Boundary terms in a cluster bound for the Hubbard model on a chain with four-rings, pentagons and five sites per cell at n = 1

Spin-½ electrons move on an infinite one-dimensional lattice with sites A, B, C, D and E in each cell. Each cell's bonds, with the far end's cell offset in brackets, are of three types:
  α: A–B, B–C, B–A(1), B–C(1)
  β: A–D, A–E, C–D, C–E
  γ: E–D(1)
Coordination numbers are 4 for A, B and C, and 3 for D and E.

  H = −Σ_bonds t T_ij + Σ_sites U d_i,

with T_ij = Σ_σ (c†_iσ c_jσ + h.c.), n_i = n_i↑ + n_i↓ and d_i = n_i↑ n_i↓. Here t = 1 and U = 2. There is n = 1 electron per site, and e is the ground-state energy per site.

Take the cluster A0 B0 E0 D1, with sites numbered 1 to 4 in that order. Sites are named by position, so B1 is site B of cell 1. Which equalities between the means of equivalent operators raise its lower bound on e most, once the weights of H's own terms are optimized?

Bounds are rounded outwards (lower ones down, upper ones up). Gaps and percentages come from the printed numbers.

Averaging a ground state over the lattice's symmetries keeps its energy and gives equivalent terms equal means. The equivalent sites are A ~ C and D ~ E. So if a cluster operator h has the same total coefficient, for each type of term, as one cell of H − μ Σ n_i, then 5e − 5μ = ⟨h⟩, which is at least the lowest level λ of h over all sectors of particle number and Sᶻ. Each bound has its own best μ, and a cluster's means refer to a mixture of the lowest states of h with the right density. The cluster has the bonds α 12, β 13, γ 34. Equal weights give
  h = −4(T_12 + T_13) − T_34 + 4 d_1 + 2(d_2 + d_3 + d_4) − μ[2 n_1 + (n_2 + n_3 + n_4)],
and e ≥ −2.1187 at μ ≈ 1.00. The largest sector has 36 states. Some of the means that should agree are (uncertified)
  d_3 0.199, d_4 0.135.
The optimized weights, at μ = 1, round to
  h = −4 T_12 − 4 T_13 − T_34 + 4 d_1 + 2 d_2 + 4.53 d_3 − 0.53 d_4 − 2 n_1 − n_2 − 2.27 n_3 + 0.27 n_4.
With 0, 1, 2, … electrons the lowest levels are about 0.00, −7.55, −13.83, −14.97, −15.509, −14.97, −13.82, −7.55, 0.00. The proved minimum gives e ≥ [−15.5087 + 1 × 5]/5 ≥ −2.1018.

Upper bounds come from trial states. Uncorrelated sites, filled at random so as to minimize just the on-site terms, have energy 0. A Hartree–Fock state (local spins up to 0.28, a net spin of 0.10 per site) gives e ≤ −0.9643. Matrix-product states of bond dimension 16, 40 and 100 give e ≤ −0.9901, −1.0113 and −1.0134, the last with Sᶻ = 1/2 per cell. A gap is the distance from a lower bound to −1.0134, relative to the energy 1.0134 gained over the uncorrelated sites.

If operators F and G are equivalent in the lattice, a multiple of F − G may be added to h, and the best one forces ⟨F⟩ = ⟨G⟩. We write S_i for the spin at i, P_ij = c†_i↑ c†_i↓ c_j↓ c_j↑ + h.c., X_ij = Σ_σ (c†_iσ c_jσ + h.c.) n_i,−σ, Y_ij = Σ_σ (c†_iσ c_jσ + h.c.)(n_i,−σ − n_j,−σ)² and S_ij = ½ c†_i σ c_j + h.c. (σ being the Pauli matrices). For the five types of operator whose means disagree most, among simple ones on up to three orbitals, imposing just the most violated relation gives
  n_4 T_23 − n_3 T_24, with mean 1.618: e ≥ −1.9656;
  T_23 − T_24, with mean 1.213: e ≥ −1.9492;
  Y_23 − Y_24, with mean 0.851: e ≥ −1.9771;
  X_32 − X_42, with mean 0.639: e ≥ −1.9949;
  X_23 − X_24, with mean 0.612: e ≥ −1.9694.
Each step below makes such trials and keeps the best, reoptimizing all coefficients. An arrow is a translation, and ~ another symmetry.
step | F | G | their sites | ⟨F⟩, ⟨G⟩ before | both after | lower bound | its rise as a share of the starting gap
1 | T_23 | T_24 | B0 E0 ~ B0 D1 | −0.00001, −1.213 | −0.104 | −1.9492 | 14%
2 | S_2·S_3 | S_2·S_4 | B0 E0 ~ B0 D1 | 0.104, −0.222 | 0.068 | −1.9230 | 2.4%
3 | X_23 | X_24 | B0 E0 ~ B0 D1 | 0.084, −0.050 | −0.035 | −1.9103 | 1.2%
4 | P_24 | P_23 | B0 D1 ~ B0 E0 | 0.031, −0.046 | −0.033 | −1.9067 | 0.3%
5 | X_32 | X_42 | E0 B0 ~ D1 B0 | 0.055, −0.089 | 0.019 | −1.9028 | 0.4%
6 | S_3·S_24 | S_4·S_23 | E0 B0 D1 ~ D1 B0 E0 | 0.036, −0.022 | 0.008 | −1.9014 | 0.1%
7 | X_34 | X_43 | E0 D1 ~ D1 E0 | 0.376, 0.324 | 0.351 | −1.9009 | 0.05%
8 | n_4 d_2 | n_3 d_2 | D1 B0 ~ E0 B0 | 0.240, 0.211 | 0.212 | −1.9005 | 0.04%

At step 2 the largest mismatch, 0.358 between S_4·S_23 and S_3·S_24, would have gained 0.0089, against 0.0262 for the one kept.

Optimizing the weights of H's terms imposes 2 relations and gives −2.1018. Whole families, with R_kij = c†_k↑ c†_k↓ (c_i↓ c_j↑ + c_j↓ c_i↑) + h.c., add to that:
family | more relations | lower bound | share of that gap closed
+ X_ij | 3 | −1.9375 | 15%
+ T_ij | 1 | −1.9492 | 14%
+ n_k T_ij | 1 | −1.9656 | 13%
+ Y_ij | 1 | −1.9771 | 11%
+ S_k·S_ij | 1 | −1.9849 | 11%
+ d_k T_ij | 1 | −2.0036 | 9.0%
+ S_i·S_j | 1 | −2.0300 | 6.6%
+ R_kij | 1 | −2.0370 | 6.0%
+ n_k S_i·S_j | 1 | −2.0378 | 5.9%
+ P_ij | 1 | −2.0487 | 4.9%
+ n_i n_j | 1 | −2.0808 | 1.9%
+ n_i d_j | 3 | −2.0819 | 1.8%
+ d_i d_j | 1 | −2.0904 | 1.0%
+ d_k S_i·S_j | 1 | −2.0967 | 0.5%
+ the families on up to two orbitals together | 12 | −1.9013 | 18%
+ the families on up to three orbitals together | 18 | −1.9000 | 19%
The first eight families' largest mismatches at the optimized weights are X_32 0.032 against X_42 −0.607; T_23 −0.00001 against T_24 −1.213; n_4 T_23 0.405 against n_3 T_24 −1.213; Y_23 0.000 against Y_24 −0.851; S_4·S_23 0.403 against S_3·S_24 0.000; d_4 T_23 0.202 against d_3 T_24 −0.252; S_2·S_3 0.024 against S_2·S_4 −0.180; R_324 0.000 against R_423 −0.405.
The last row took <0.1 s from a warm start, and the eight chosen relations reach 99.8% of its gain over their starting point.

The gap 0.8866 of the best bound splits among the terms of H by the difference of their uncertified means:
term | coefficient per site | mean in the bound | in the best trial state | part of the gap
d_i on A and C | 0.8 | 0.230 | 0.155 | −0.060
d_i on B | 0.4 | 0.238 | 0.146 | −0.037
d_i on D and E | 0.8 | 0.162 | 0.200 | 0.030
T_ij on α bonds | −0.8 | 1.489 | 0.718 | 0.617
T_ij on β bonds | −0.8 | 1.197 | 0.602 | 0.476
T_ij on γ bonds | −0.2 | 0.805 | 1.501 | −0.139

Result: −1.9000 ≤ e ≤ −1.0134, a gap of 87%. The lower bound comes from adding the families on up to three orbitals together, by a separate certificate that is not shown. The best mean-field energy found, −0.9643, is too high by 0.0491 to 0.9357.